Moment hierarchy for the mixed-spin (1/2, 5/2) Heisenberg model on the trellis lattice with centred triangles, J = (−0.6, 0.5, 1, 0.5, 0.8)

Spins 1/2 (A sites) and 5/2 (B sites) sit on the infinite trellis lattice with centred triangles. Its 2D cell has four sites (A1, A2, B1, B2), and A1(1,0) is A1 shifted by (1,0) cells. Each cell's eleven bonds form five symmetry classes:
class 1, J₁ = −0.6: A1–A1(1,0), A2–A2(1,0) (making chains)
class 2, J₂ = 0.5: A1–A2, A1–A2(1,0) (making chains)
class 3, J₃ = 1: A1–A2(0,1) (making dimers)
class 4, J₄ = 0.5: A1–B1, A2–B2 (spokes, making dimers)
class 5, J₅ = 0.8: A1–B2, A1–B2(1,0), A2–B1, A2–B1(−1,0) (spokes, making chains)
H = Σ J Sᵢ·Sⱼ counts each bond once, with ħ = 1. Bound the ground-state energy per site, e.

Bounds and proved ranges are rounded outwards (lower ends down, upper ends up). Gaps and percentages come from the printed numbers.

Let c₁, c₂, c₃, c₄, c₅ be the means of ⟨S·S⟩ over each class. Then e = −0.3 c₁ + 0.25 c₂ + 0.25 c₃ + 0.25 c₄ + 0.8 c₅. Squares give a first bound. Their four-spin terms cancel by S×S = iS, and an unbonded pair is given its extreme S·S.
Let S be A1's spin, and L₁ the sum over A1(1,0), A1(−1,0), L₂ the sum over A2, A2(1,0), L₃ the spin of A2(0,1), L₄ the spin of B1 and L₅ the sum over B2, B2(1,0). For U = −8S + 0.1 L₁ − 0.1 L₂ − 0.3 L₃ − 0.3 L₄ − 0.5 L₅ + iS×(−0.3 L₁ + 0.3 L₂ + 0.7 L₃ + 0.6 L₄ + L₅) and V = 4 + S·(−0.3 L₁ + 0.3 L₂ + 0.7 L₃ + 0.6 L₄ + L₅),
  0 ≤ U†·U + V² = 64 − 8.95 S·L₁ + 8.65 S·L₂ + 20.69 S·L₃ + 18.48 S·L₄ + 30S·L₅ + 0.0775 L₁² − 0.155 L₁·L₂ − 0.375 L₁·L₃ − 0.33 L₁·L₄ − 0.55 L₁·L₅ + 0.0775 L₂² + 0.375 L₂·L₃ + 0.33 L₂·L₄ + 0.55 L₂·L₅ + 0.4575 L₃² + 0.81 L₃·L₄ + 1.35 L₃·L₅ + 0.36 L₄² + 1.2 L₄·L₅ + L₅².
On average S·L₁ = 2c₁, S·L₂ = 2c₂, S·L₃ = c₃, S·L₄ = c₄, S·L₅ = 2c₅, L₁² ≤ 2, L₁·L₂ ≥ −1.5 + 2c₂, L₁·L₃ ≥ −1.5, L₁·L₄ ≥ −3.5, L₁·L₅ ≥ −3.5 + 2c₅, L₂² = 1.5 + 2c₁, L₂·L₃ ≤ 0.5, L₂·L₄ = 2c₅, L₂·L₅ ≤ 2.5 + 2c₄, L₃² = 0.75, L₃·L₄ ≤ 1.25, L₃·L₅ ≤ 2.5, L₄² = 8.75, L₄·L₅ ≤ 12.5 and L₅² ≤ 30, so −17.745 c₁ + 16.99 c₂ + 20.69 c₃ + 19.58 c₄ + 59.56 c₅ ≥ −122.589375.
Multiplying by 0.01277 gives e ≥ −1.56547 + R, with the remainder R = −0.0734 c₁ + 0.03304 c₂ − 0.01422 c₃ − 0.00004 c₄ + 0.03942 c₅ (rounded away from zero). Since c₁ ≤ 1/4, c₂ ≥ −3/4, c₃ ≤ 1/4, c₄ ≤ 5/4 and c₅ ≥ −7/4, R ≥ −0.11572. So e ≥ −1.6812.

Any state bounds e from above. These repeat a unit along the given cell vectors, perhaps with commuting or disjoint gates on top, so that interval arithmetic can evaluate them on the infinite lattice.
optimized unit | repeated by | e ≤
eight unentangled spins | (1,0) (1,−2) | −1.3875 + 10⁻⁶
eight spins with 22 commuting gates exp(−iθSᶻSᶻ), one a bond, in local axes | (1,0) (1,−2) | −1.5403
two 8-site clusters | (2,0) (0,2) | −1.5090
two 8-site clusters joined by four 3-site gates | (2,0) (1,−2) | −1.5481

The matrix ⟨P†Q⟩ over any list of operators is positive semidefinite in every state. A ground state averaged over symmetries keeps its energy, so entries can be equated under translations and 4 point operations, and many vanish or coincide by spin symmetries and time reversal. Optimizing over the remaining entries, or moments, is a semidefinite program, whose dual certificate is verified in interval arithmetic. Lists are centred on A1 and B1, with 1 included, and reach is the sum of an operator's sites' distances from the centre, in bonds. For example, with A1, A1(1,0), A2 as sites 0 to 2, the matrix's real part, summed over components, includes
P \ Q | S₀ | S₁ | S₂ | iS₀×S₁ | iS₀×S₂
S₀ | 3/4 | c₁ | c₂ | −c₁ | −c₂
S₁ | c₁ | 3/4 | ⟨S₁·S₂⟩ | c₁ | 0
S₂ | c₂ | ⟨S₁·S₂⟩ | 3/4 | 0 | c₂
iS₀×S₁ | −c₁ | c₁ | 0 | 3/8 − (1/2)c₁ | (1/2)⟨S₁·S₂⟩
iS₀×S₂ | −c₂ | 0 | c₂ | (1/2)⟨S₁·S₂⟩ | 3/8 − (1/2)c₂

rung | operators added (how many at each centre) | moments | e ≥ | relative gap to −1.5481 | uncertified c₁, c₂, c₃, c₄, c₅ | seconds
1 | Sᵢ to reach 1 (9+4) | 15 | −2.9149 | 88% | 0.75, 0.75, −0.75, −2.56, −2.56 | <0.1
2 | Sᵢ to reach 2 (26+15) | 57 | −2.9149 | 88% | 0.75, 0.75, −0.75, −2.56, −2.56 | <0.1
3 | Sᵢ·Sⱼ on bonds to reach 2 (17+6) | 89 | −1.7428 | 13% | 0.25, 0.24, −0.35, −1.50, −1.58 | <0.1
4 | Sᵢ×Sⱼ on bonds to reach 3 (40+21) | 391 | −1.6154 | 4.3% | 0.23, 0.22, −0.26, −1.35, −1.50 | 0.1
5 | rank-2 SᵢSⱼ on bonds to reach 2 (17+6) | 391 | −1.6154 | 4.3% | 0.23, 0.22, −0.26, −1.35, −1.50 | 0.1
6 | products of spins two steps apart to reach 2 (108+33) | 1336 | −1.5551 | 0.45% | 0.23, 0.22, −0.26, −1.28, −1.45 | 1
7 | three-spin products to reach 2 (112+12) | 1336 | −1.5539 | 0.37% | 0.23, 0.22, −0.26, −1.28, −1.45 | 2
8 | Sᵢ to reach 3 (54+40); Sᵢ·Sⱼ on bonds to reach 3 (40+21); Sᵢ×Sⱼ on bonds to reach 4 (58+30); rank-2 SᵢSⱼ on bonds to reach 3 (40+21); products of spins two steps apart to reach 3 (216+87) | 4473 | −1.5523 | 0.27% | 0.22, 0.22, −0.25, −1.28, −1.45 | 45
Rank 2 is the symmetric traceless part of the tensor product, and pairs two steps apart get all three products. Three-spin products live on connected triples, as Sᵢ(Sⱼ·Sₖ) and Sᵢ·(Sⱼ×Sₖ). The levels of a three-arm star require c₄ + 2c₅ ≥ −4.25, but rungs 1, 2, 3, 4 and 5 have −7.68, −7.68, −4.66, −4.35 and −4.35. Rung 6 has −4.18.

Starting from rung 7's −1.5539, each group of operators is either dropped or extended by one shell, and the extensions' gains were used to choose rung 8:
operators | e ≥ if dropped | next reach (how many) | moments | e ≥ if extended
Sᵢ | −1.5556 | 3 (54+40) | 2178 | −1.5529
Sᵢ·Sⱼ on bonds | −1.5540 | 3 (40+21) | 1599 | −1.5538
Sᵢ×Sⱼ on bonds | −1.5547 | 4 (58+30) | 1871 | −1.5538
rank-2 SᵢSⱼ on bonds | −1.5539 | 3 (40+21) | 1599 | −1.5539
products of spins two steps apart | −1.5563 | 3 (216+87) | 2667 | −1.5529
three-spin products | −1.5551 | not run | – | –
Dropping products of spins two steps apart costs most, 0.0024 or 41% of that rung's gap. Adding Sᵢ·Sⱼ on bonds gained 1.1721 at first, but only 0.0001 of that is lost by dropping them now.

Rung 8 raises the −1.6812 worked out above to −1.5523, with a separate certificate that isn't printed. So −1.5523 ≤ e ≤ −1.5481, which is 0.1606 to 0.1648 below the unentangled state's −1.3875. Minimizing and maximizing a mean under rung 7 and e ≤ −1.5481 bounds it too.
symmetry-averaged mean | rung 8, uncertified | best trial state | proved range
c₁ | 0.225 | 0.222 | 0.209 to 0.238
c₂ | 0.223 | 0.223 | 0.199 to 0.238
c₃ | −0.252 | −0.242 | not run
c₄ | −1.284 | −1.286 | not run
c₅ | −1.446 | −1.445 | −1.472 to −1.409
S·S on A1–B1(1,0) (2 steps) | −1.113 | not run | −1.200 to −1.012
S·S on A1–B1(0,1) (2 steps) | 1.166 | not run | 1.052 to 1.224
S·S on A1–B2(1,1) (3 steps) | 1.144 | not run | 0.948 to 1.236
S·S on A1–B1(1,1) (3 steps) | 1.147 | not run | not run
S·S on A1–B2(2,1) (4 steps) | 1.137 | not run | not run

At other values of J₄, rung 7 and a state with commuting gates, its repeating unit and angles chosen afresh for each row, give these bounds, beside some of the rung's uncertified means:
J₄ | e ≥ | e ≤ | relative gap | c₄ | S·S on A1–B1(1,0)
−0.1 | −1.4249 | −1.4065 | 1.3% | 1.19 | 1.17
0.1 | −1.3214 | −1.2951 | 2.0% | −0.92 | −0.89
0.3 | −1.4306 | −1.4172 | 0.95% | −1.18 | −1.08
0.7 | −1.6864 | −1.6715 | 0.89% | −1.36 | −1.13
0.9 | −1.8257 | −1.8092 | 0.91% | −1.42 | −1.13
1.3 | −2.1194 | −2.0998 | 0.93% | −1.51 | −1.12